Effective mass along ∇x from the ground state's density, in a simple cubic lattice with space group Pn3̄

In the infinite continuum, H = −∇² + (∇²√ρ)/√ρ has ground state √ρ, where

ρ = 1 + 0.1 C₁ − 0.5 C₂ − 0.04 C₃
C₁ = cos(x + y) − cos(x − y) + cyclic
C₂ = cos x cos y cos z
C₃ = cos(3x + y) − cos(3x − y) + cyclic

For small k along ∇x the lowest band is φ|k|². Bound φ = m/m*, which is also a mean-field condensate's superfluid fraction at this density. “+ cyclic” adds the two images, under x → y → z → x, of all the terms before it in its sum.

Bounds are rounded outwards (lower ones down, upper ones up). Percentages come from the printed numbers.

For periodic u, the state √ρ exp(iκ(x + u)) has energy κ²J, where J = ⟨ρ|∇(x + u)|²⟩ is a mean over the cell. The best u is exact to order κ², so φ = min J. Subdividing the cell proves 0.15 ≤ ρ ≤ 1.51, so φ ≥ 0.15. By Cauchy–Schwarz, any conserved current also gives a lower bound. A uniform one gives φ ≥ 1/⟨1/ρ⟩ ≥ 0.91, and straight streamlines (Leggett) the mean of each line's harmonic mean, φ ≥ 0.93. At fixed x, ρ averages to 1, so no u(x) improves on φ ≤ 1.

Any u has a residual r = ∇·ρ∇(x + u), and correcting it would lower J by exactly ⟨r (−∇·ρ∇)⁻¹ r⟩. Replacing ρ there by its extremes puts the minimum between J − R/0.15 and J − R/1.51, where R = ⟨r (−∇²)⁻¹ r⟩. These 35 waves are needed, with −∇²f = tf:

wave | t | mean square
f₁ = cos x sin y | 2 | 1/4
f₂ = cos x sin z | 2 | 1/4
f₃ = sin x cos y cos z | 3 | 1/8
f₄ = cos 3x sin y | 10 | 1/4
f₅ = cos x sin 3z | 10 | 1/4
f₆ = sin 2x | 4 | 1/2
f₇ = sin 2y cos z | 5 | 1/4
f₈ = cos y sin 2z | 5 | 1/4
f₉ = sin 2x sin y sin z | 6 | 1/8
f₁₀ = cos x cos 2y sin z | 6 | 1/8
f₁₁ = cos x sin y cos 2z | 6 | 1/8
f₁₂ = sin 2x cos 2y | 8 | 1/4
f₁₃ = sin 2x cos 2z | 8 | 1/4
f₁₄ = cos 2x sin 2y cos z | 9 | 1/8
f₁₅ = cos 2x cos y sin 2z | 9 | 1/8
f₁₆ = sin x sin 2y sin 2z | 9 | 1/8
f₁₇ = cos 3x sin z | 10 | 1/4
f₁₈ = cos x sin 3y | 10 | 1/4
f₁₉ = sin 2x cos 2y cos 2z | 12 | 1/8
f₂₀ = cos 3x cos 2y sin z | 14 | 1/8
f₂₁ = sin 2x sin y sin 3z | 14 | 1/8
f₂₂ = cos x sin 3y cos 2z | 14 | 1/8
f₂₃ = sin 4x | 16 | 1/2
f₂₄ = cos y sin 4z | 17 | 1/4
f₂₅ = sin 4x sin y sin z | 18 | 1/8
f₂₆ = cos x cos 4y sin z | 18 | 1/8
f₂₇ = sin 4x cos 2y | 20 | 1/4
f₂₈ = sin 2x cos 4z | 20 | 1/4
f₂₉ = cos 4x sin 2y cos z | 21 | 1/8
f₃₀ = cos 2x cos y sin 4z | 21 | 1/8
f₃₁ = sin x sin 4y sin 2z | 21 | 1/8
f₃₂ = sin 4x sin y sin 3z | 26 | 1/8
f₃₃ = cos 3x cos 4y sin z | 26 | 1/8
f₃₄ = sin 6x | 36 | 1/2
f₃₅ = sin 6x cos 2y | 40 | 1/4

∇x·∇C₁ = −2 f₁ − 2 f₂, ∇x·∇C₂ = −f₃ and ∇x·∇C₃ = −6 f₄ − 2 f₅. So u = 0 has r = −0.2 f₁ − 0.2 f₂ + 0.5 f₃ + 0.24 f₄ + 0.08 f₅ and R = 0.2²×(1/4)/2 + 0.2²×(1/4)/2 + 0.5²×(1/8)/3 + 0.24²×(1/4)/10 + 0.08²×(1/4)/10 ≈ 0.02202, giving 0.853 ≤ φ ≤ 0.986, which gains nothing from below. Next vary u in f₁, f₂, f₃ and f₄.

−∇·(C₁∇f₁) = −f₂ − f₆ − 3 f₉ + 3 f₁₀ + 2 f₁₂
−∇·(C₂∇f₁) = (1/2) f₇ + f₁₄
−∇·(C₃∇f₁) = f₆ + f₁₀ − 3 f₂₁ − 2 f₂₃ + 5 f₂₆ + 3 f₂₇
−∇·(C₁∇f₂) = −f₁ − f₆ − 3 f₉ + 3 f₁₁ + 2 f₁₃
−∇·(C₂∇f₂) = (1/2) f₈ + f₁₅
−∇·(C₃∇f₂) = f₉ − f₁₈ + 3 f₂₂ − 5 f₂₅ + 3 f₂₈
−∇·(C₁∇f₃) = −(3/2) f₇ − (3/2) f₈ + (5/2) f₁₄ + (5/2) f₁₅ − (5/2) f₁₆
−∇·(C₂∇f₃) = (1/4) f₆ + (1/2) f₁₂ + (1/2) f₁₃ + (3/4) f₁₉
−∇·(C₃∇f₃) = (1/2) f₈ − (1/2) f₁₄ + (1/2) f₁₅ − (1/2) f₁₆ − (5/2) f₂₄ + (7/2) f₂₉ + (7/2) f₃₀ − (7/2) f₃₁
−∇·(C₁∇f₄) = 3 f₆ + 7 f₉ − 4 f₁₂ − 9 f₁₇ + 11 f₂₀ − 6 f₂₃ − 13 f₂₅ + 7 f₂₇
−∇·(C₂∇f₄) = 2 f₁₄ + (7/2) f₂₉
−∇·(C₃∇f₄) = −7 f₂₀ + 7 f₂₁ − 13 f₃₂ + 13 f₃₃ − 9 f₃₄ + 10 f₃₅

With coefficients c₁, c₂, c₃ and c₄, J = 1 + 0.1 c₁ + 0.1 c₂ − 0.125 c₃ − 0.12 c₄ + 0.5 c₁² − 0.05 c₁c₂ + 0.5 c₂² + 0.375 c₃² + 2.5 c₄². Near its minimum, u = −0.11 f₁ − 0.11 f₂ + 0.17 f₃ + 0.02 f₄ has J ≈ 0.97768 and
r = 0.009 f₁ + 0.009 f₂ − 0.01 f₃ + 0.04 f₄ + 0.08 f₅ − 0.01115 f₆ − 0.002 f₇ + 0.0014 f₈ − 0.0844 f₉ + 0.0286 f₁₀ + 0.033 f₁₁ + 0.0725 f₁₂ + 0.0645 f₁₃ − 0.0809 f₁₄ − 0.0941 f₁₅ + 0.0391 f₁₆ + 0.018 f₁₇ + 0.0044 f₁₈ + 0.06375 f₁₉ − 0.0276 f₂₀ + 0.0188 f₂₁ − 0.0132 f₂₂ + 0.0208 f₂₃ − 0.017 f₂₄ + 0.048 f₂₅ − 0.022 f₂₆ − 0.0272 f₂₇ − 0.0132 f₂₈ + 0.0588 f₂₉ + 0.0238 f₃₀ − 0.0238 f₃₁ − 0.0104 f₃₂ + 0.0104 f₃₃ − 0.0072 f₃₄ + 0.008 f₃₅.
Then R ≈ 0.001098 (its largest parts being 15% from f₁₂, 15% from f₅ and 14% from f₉), so 0.9703 ≤ φ ≤ 0.9770. The best u has the symmetry of ∇x·∇ρ, and all such waves up to a cutoff give:

symmetrized waves in u | J ≤ | φ ≥ | φ ≤ | width/(1 − φ) | time
18 with t ≤ 10 | 0.9767 | 0.9751 | 0.9765 | 5.9% | 1 ms
41 with t ≤ 18 | 0.97645 | 0.97582 | 0.97639 | 2.4% | 6 ms
92 with t ≤ 32 | 0.976340 | 0.976263 | 0.976333 | 0.30% | 3 ms
204 with t ≤ 53 | 0.9763245 | 0.9763159 | 0.9763236 | 0.033% | 13 ms
366 with t ≤ 78 | 0.9763225 | 0.9763211 | 0.9763224 | 0.0055% | 27 ms

So 1.0242518 ≤ m*/m ≤ 1.0242532. Second order in ρ − 1 gives 1 − 0.02202, which is provably too high, by about 7.0% of 1 − φ.

Changing the modulation gives:

ρ | second order | certified φ
1 + 0.05 C₁ − 0.25 C₂ − 0.02 C₃ | 0.9945 | [0.9943, 0.9944]
1 − 0.05 C₁ + 0.25 C₂ + 0.02 C₃ | 0.9945 | [0.9945, 0.9946]
1 − 0.5 C₂ − 0.04 C₃ | 0.9880 | [0.9877, 0.9878]
1 + 0.1 C₁ − 0.04 C₃ | 0.9884 | [0.9871, 0.9872]
1 + 0.1 C₁ − 0.5 C₂ | 0.9796 | [0.9782, 0.9783]